Weighted Anderson clusters for a spin-½ Heisenberg strip with three sites, one triangle and one pentagon per cell

Each cell n ∈ ℤ has spins aₙ, bₙ and cₙ of length ½ (ħ = 1), and

H = Σₙ [aₙ·bₙ + bₙ·cₙ + aₙ·cₙ + bₙ·bₙ₊₁ + 0.5 cₙ·aₙ₊₂].

Bound the ground-state energy per cell, e, by sharing each coupling among its copies in a finite cluster, equally and then optimally.

Gaps come from the printed, rounded bounds.

If the translates of K add up to H, then e is at least K's lowest level. All bounds are verified and rounded outwards. On the consecutive sites b₁, c₁, a₂, b₂, c₂, a₃ (written b₁…a₃), equal shares give

K = a₂·b₂ + (1/2) (b₁·c₁ + b₂·c₂ + c₁·a₃) + a₂·c₂ + b₁·b₂.

The sectors of K begin at −1.9504 for total spin 0 (5 multiplets), −1.520 for 1 (9), −0.685 for 2 (5) and 1.125 for 3 (1). So e ≥ −1.951.

The lowest multiplet has ⟨b₁·c₁⟩ = −0.17 and ⟨b₂·c₂⟩ = 0.13. To first order, moving part of a positive coupling to a copy with a higher mean raises the level. Optimizing and rounding gives

K = a₂·b₂ + b₂·c₂ + a₂·c₂ + b₁·b₂ + 0.5 c₁·a₃.

The sectors of K begin at −1.875 for total spin 0, −1.375 for 1, −0.875 for 2 and 1.125 for 3. So e ≥ −1.875.

Matrix-product states of bond dimension χ give e ≤ −1.001 (χ = 2), −1.177 (χ = 4), −1.195 (χ = 8), −1.213 (χ = 16), −1.223 (χ = 32) and −1.224 (χ = 48). For 12 of the 24 clusters tried, picked by their results, the table has the lower bound with equal shares, that level's total spin, and the bound with optimized shares. A gap is the distance to −1.224 as a fraction of |e| ≈ 1.224.

cluster | spins | states | equal shares | total spin | gap | optimized | gap | time
b₁…a₃ | 6 | 64 | −1.951 | 0 | 59% | −1.875 | 53% | 0.03 s
a₁…a₃ | 7 | 128 | −1.655 | ½ | 35% | −1.580 | 29% | 0.05 s
a₁…b₃ | 8 | 256 | −1.555 | 0 | 27% | −1.381 | 13% | 0.07 s
a₁…c₃ | 9 | 512 | −1.453 | ½ | 19% | −1.327 | 8.4% | 0.07 s
a₁…a₄ | 10 | 1024 | −1.377 | 0 | 13% | −1.325 | 8.3% | 0.1 s
b₁…b₄ | 10 | 1024 | −1.633 | 0 | 33% | −1.355 | 11% | 0.3 s
c₁…c₄ | 10 | 1024 | −1.377 | 0 | 13% | −1.325 | 8.3% | 0.1 s
a₁…b₄ | 11 | 2048 | −1.430 | ½ | 17% | −1.319 | 7.8% | 0.2 s
a₁…c₄ | 12 | 4096 | −1.357 | 0 | 11% | −1.316 | 7.5% | 0.5 s
a₁…a₅ | 13 | 8192 | −1.365 | ½ | 12% | −1.303 | 6.5% | 0.8 s
a₁…b₅ | 14 | 16384 | −1.393 | 0 | 14% | −1.276 | 4.2% | 2 s
b₁…c₅ | 14 | 16384 | −1.393 | 0 | 14% | −1.276 | 4.2% | 3 s

So −1.276 ≤ e ≤ −1.224. The lower bound comes from the row a₁…b₅, by a separate certificate that is not printed. Optimized, a₁…c₃ already beats the −1.357 of twelve spins with equal shares. On a₁…b₄ optimizing gains 0.111. With the rest kept equal, reweighting aₙ·bₙ, bₙ·cₙ, aₙ·cₙ and bₙ·bₙ₊₁ alone recovers 91% of the unrounded gain; cₙ·aₙ₊₂ alone, 0.9% (separate gains need not add up).

On b₁…c₅, the rounded shares below, listed from left to right, prove e ≥ −1.278. This cluster's −1.276 in the table above uses the shares before rounding. At the optimum, some state of the lowest level gives all copies of a term one mean. The means are uncertified.

term | copies' means at equal shares | new shares | common mean at the optimum | trial state
aₙ·bₙ | −0.10, 0.08, −0.08, −0.01 | 0.21, 0.39, 0.23, 0.17 | −0.025 | −0.008
bₙ·cₙ | −0.55, 0.07, −0.16, 0.06, −0.01 | 0, 0.24, 0.43, 0.21, 0.12 | −0.079 | −0.008
aₙ·cₙ | −0.70, −0.61, −0.70, −0.71 | 0.16, 0.48, 0.15, 0.21 | −0.579 | −0.700
bₙ·bₙ₊₁ | −0.35, −0.55, −0.29, −0.65 | 0.15, 0.33, 0.35, 0.17 | −0.442 | −0.438
cₙ·aₙ₊₂ | −0.32, −0.18, −0.19 | 0.1, 0.12, 0.28 | −0.301 | −0.142

Periodic rings have the uncertified energies per cell −1.0947 for 3 cells (above [−1.276, −1.224]), −1.3148 for 4 (below) and −1.1790 for 5 (above).

With coupling J on cₙ·aₙ₊₂, the cluster b₁…a₃ has these rounded best shares. The upper bounds use χ ≤ 16.

J | equal-share bound | shares of bₙ·cₙ | e ≥ | e ≤
0.25 | −1.774 | 0, 1 | −1.6875 | −1.195
0.75 | −2.132 | 0, 1 | −2.0625 | −1.277
1 | −2.314 | 0, 1 | −2.25 | −1.400
1.5 | −2.683 | 0, 1 | −2.625 | −1.723